A biaxial molecular magnet of spin 33/2 in a field along its medium axis: bounds from sums of squares

A giant spin has the anisotropy D S_z² + E′(S_x² − S_y²), with D = −1 and E′ = −0.1, so that z is its easy axis and y its hard one. The Zeeman field is (30, 0, 0). On the 34 states of S = 33/2, with [S_x, S_y] = iS_z,
H = −0.1 S_x² + 0.1 S_y² − S_z² − 30 S_x.
Bound the lowest eigenvalue E.

Bounds are rounded outwards (lower ones down, upper ones up). Gaps and percentages come from the printed numbers, unless stated otherwise.

A coherent state along the unit vector n has ⟨S_x²⟩ = 264 n_x² + 8.25, so ⟨H⟩ = −26.4 n_x² + 26.4 n_y² − 264 n_z² − 495 n_x − 8.25. At n = (1, 0, 0), E ≤ −529.65. At the unrounded minimum the curvatures of ⟨H⟩/S are 1.200 and 36.40, so harmonic fluctuations would lower its −529.650 by (√36.40 − √1.200)²/4, to −535.745 (uncertified). With m the projection on the unrounded best n, the states m = 31/2 and 29/2 lie 18.8 and 38.3 above m = 33/2, and |⟨33/2|H|29/2⟩| ≈ 12.6. Mixing m ≥ 29/2 gives E ≤ −533.444, m ≥ 25/2 gives E ≤ −534.474, m ≥ 17/2 gives E ≤ −534.795 and m ≥ 1/2 gives E ≤ −534.804.

Berezin–Lieb. H is an integral over coherent-state projectors, which resolve the identity, of a function found by S_x → 17.5 n_x and S_x² → 17.5·18 n_x² − 8.75. So E is at least that function's minimum on the sphere. The function is −31.5 n_x² + 31.5 n_y² − 315 n_z² − 525 n_x + 8.75. Adding 315 (n² − 1) and completing squares, E ≥ 8.75 − 315 − 262.5²/283.5 ≥ −549.31.

Real squares. Adding 1 times the Casimir S_x² + S_y² + S_z² = 288.75 gives H + 288.75 = 0.9 S_x² + 1.1 S_y² − 30 S_x. Completing each square, E ≥ −288.75 − 15²/0.9 ≥ −538.75. Equality would need the sharp values S_x ≈ 16.7 and S_y = 0, against ΔS_y ΔS_z ≥ |⟨S_x⟩|/2 ≈ 8.35.

Complex squares are positive too, and bring in the commutators:
A = 0.947 S_x − 14.885, A†A = 0.896809 S_x² − 28.19219 S_x + 221.563225,
B = 0.047 S_z − 0.23 iS_y, B†B = 0.0529 S_y² + 0.002209 S_z² − 0.01081 S_x.
With 1.047 times the Casimir,
H + 302.32125 = 0.947 S_x² + 1.147 S_y² + 0.047 S_z² − 30 S_x = A†A/0.947 + B†B/0.047 + r S_y² − 14.885²/0.947,
where r = 1.147 − 0.23²/0.047 ≈ 0.021 > 0. So E ≥ −302.32125 − 14.885²/0.947 ≥ −536.29.

Diagonalization gives E ≤ −534.80426, which is about 5.15 below the best coherent state's −529.650. Gaps are shares of that 5.15. The ground state's unrounded moments give ⟨A†A/0.947⟩ ≈ 1.1, ⟨B†B/0.047⟩ ≈ 0.37 and ⟨r S_y²⟩ ≈ 0.054. The harmonic estimate is too low by 18%. The best sums of squares of polynomials of degree d in the spin give these bounds, beside the (uncertified) moments of their dual solutions. Each row has its own certificate, which isn't printed, so d = 1 can beat the rounded squares above.
d | operators | E ≥ | gap | ⟨S_x²⟩ | ⟨S_y²⟩ | ⟨S_z²⟩ | ⟨S_x⟩ | time
1 | 4 | −536.24935 | 28% | 247.77 | 1.57 | 39.41 | 15.74 | 20 ms
2 | 9 | −534.80671 | 0.048% | 259.92 | 2.52 | 26.31 | 16.09 | 50 ms
3 | 16 | −534.80428 | 0.00039% | 259.97 | 2.52 | 26.26 | 16.09 | 0.2 s
exact | – | −534.80427 | – | 259.97 | 2.52 | 26.26 | 16.09 | –

For other spins, with the linear terms multiplied by S/16.5, the energy, that scale and each method's gap are below. The row S = 33/2 uses the figures above, and the others unrounded ones.
S | E ≤ | scale | Berezin–Lieb | real squares | d = 1 | d = 2
4 | −33.33 | 0.844 | 595% | 161% | 76% | 0.014%
8 | −128.47 | 2.12 | 387% | 108% | 45% | 0.034%
33/2 | −534.80 | 5.15 | 282% | 77% | 28% | 0.048%
33 | −2115.31 | 11.6 | 226% | 58% | 18% | 0.049%
66 | −8410.47 | 25.2 | 194% | 46% | 12% | 0.042%